Matching powers in a factorization for a quartic potential on the half-line

(a) A particle on the half-line x > 0, with ψ(0) = 0, has H = −d²/dx² + V with V = x⁴ − x³ + x²/4 − 15x/4 (ħ²/2m = 1). E₀ is its lowest energy. Choose the factorization so as to cancel as much of V as possible. Does it give E₀ exactly?
(b) As in (a), with V = x⁴ − x³ + x²/4 − 5x/2.

Bounds are rounded outwards (lower ones down, upper ones up). Gaps and percentages come from the rounded numbers as printed.

(a) Writing ψ = xf(x) makes f a radial function in 3 dimensions, with ∇²f = f″ + 2f′/x and weight x².

For real W(x), integrating ‖f′ + Wf‖² by parts gives H = A†A + U, with A = d/dx + W and U = V + div W − W², where div W = W′ + 2W/x (it is enough to treat f that vanish near x = 0). As A†A ≥ 0, E₀ ≥ inf U, and a number lies under U if the difference can be written with no negative term. Take W = ax² + bx, and cancel the coefficients in U of
  x⁴: 1 − a² = 0, take a = 1
  x³: −2ab − 1 = −2b − 1 = 0, so b = −1/2

With W = x² − x/2,
  div W = 4x − 3/2 and W² = x⁴ − x³ + x²/4
  U = x/4 − 3/2
  U + 3/2 = x/4 ≥ 0
so E₀ ≥ −3/2 = −1.5, though not with equality, as U isn't constant.

It pays to cancel less. For W = 19x²/20 − 2x/5,
  div W = 19x/5 − 6/5 and W² = 361x⁴/400 − 19x³/25 + 4x²/25
  U = 39x⁴/400 − 6x³/25 + 9x²/100 + x/20 − 6/5
  U + 5/4 = (x − 3/2)²(39x²/400 + 7x/135 + 1/45) + 7x³/10800 + 19x²/4800 ≥ 0
so E₀ ≥ −5/4 = −1.25.

Upper bound. The mean energy of any trial state is at least E₀. The state f = e^(−a²x²/2) has ⟨xⁿ⁺²⟩/⟨xⁿ⟩ = (n + 3)/(2a²) and ⟨x⟩ = 2/(√π·a), and kinetic energy 3a²/2. So ⟨H⟩ = 3a²/2 + 15/(4a⁴) − 4/(√π·a³) + 3/(8a²) − 15/(2√π·a), which has a minimum near a = 1.05, and a = 1 gives E₀ ≤ 3/2 + 15/4 − 4/√π + 3/8 − 15/(2√π) = 45/8 − 23/(2√π) < −0.86.

So −1.25 ≤ E₀ ≤ −0.86, a gap of 15% of the zero-point energy (2.61). Numerically (uncertified) E₀ ≈ −1.203. On the same scale the lower bounds −1.50 and −1.25 miss it by 11% and 1.8%, and the upper by 13%.

(b) Take W = ax² + bx, and cancel the coefficients in U of
  x⁴: 1 − a² = 0, take a = 1
  x³: −2ab − 1 = −2b − 1 = 0, so b = −1/2

With W = x² − x/2,
  div W = 4x − 3/2 and W² = x⁴ − x³ + x²/4
  U = 3x/2 − 3/2
  U + 3/2 = 3x/2 ≥ 0
so E₀ ≥ −3/2 = −1.5, though not with equality, as U isn't constant.

It pays to cancel less. For W = 2x²/3,
  div W = 8x/3 and W² = 4x⁴/9
  U = 5x⁴/9 − x³ + x²/4 + x/6
  U + 1/20 = 5x⁴/9 − x³ + x²/4 + x/6 + 1/20 = (5/9)(x² − 9x/10 − 1/5)² + (1/45)(x − 3/4)² + 11/720 ≥ 0
so E₀ ≥ −1/20 = −0.05.

Upper bound. The state f = e^(−a²x²/2) has ⟨xⁿ⁺²⟩/⟨xⁿ⟩ = (n + 3)/(2a²) and ⟨x⟩ = 2/(√π·a), and kinetic energy 3a²/2. So ⟨H⟩ = 3a²/2 + 15/(4a⁴) − 4/(√π·a³) + 3/(8a²) − 5/(√π·a), which has a minimum near a = 1.09, and a = 7/6 gives E₀ ≤ 49/24 + 4860/2401 − 864/(343√π) + 27/98 − 30/(7√π) < 0.51.

So −0.05 ≤ E₀ ≤ 0.51, a gap of 22% of the zero-point energy (2.55). Numerically (uncertified) E₀ ≈ 0.228. On the same scale the lower bounds −1.50 and −0.05 miss it by 68% and 11%, and the upper by 11%.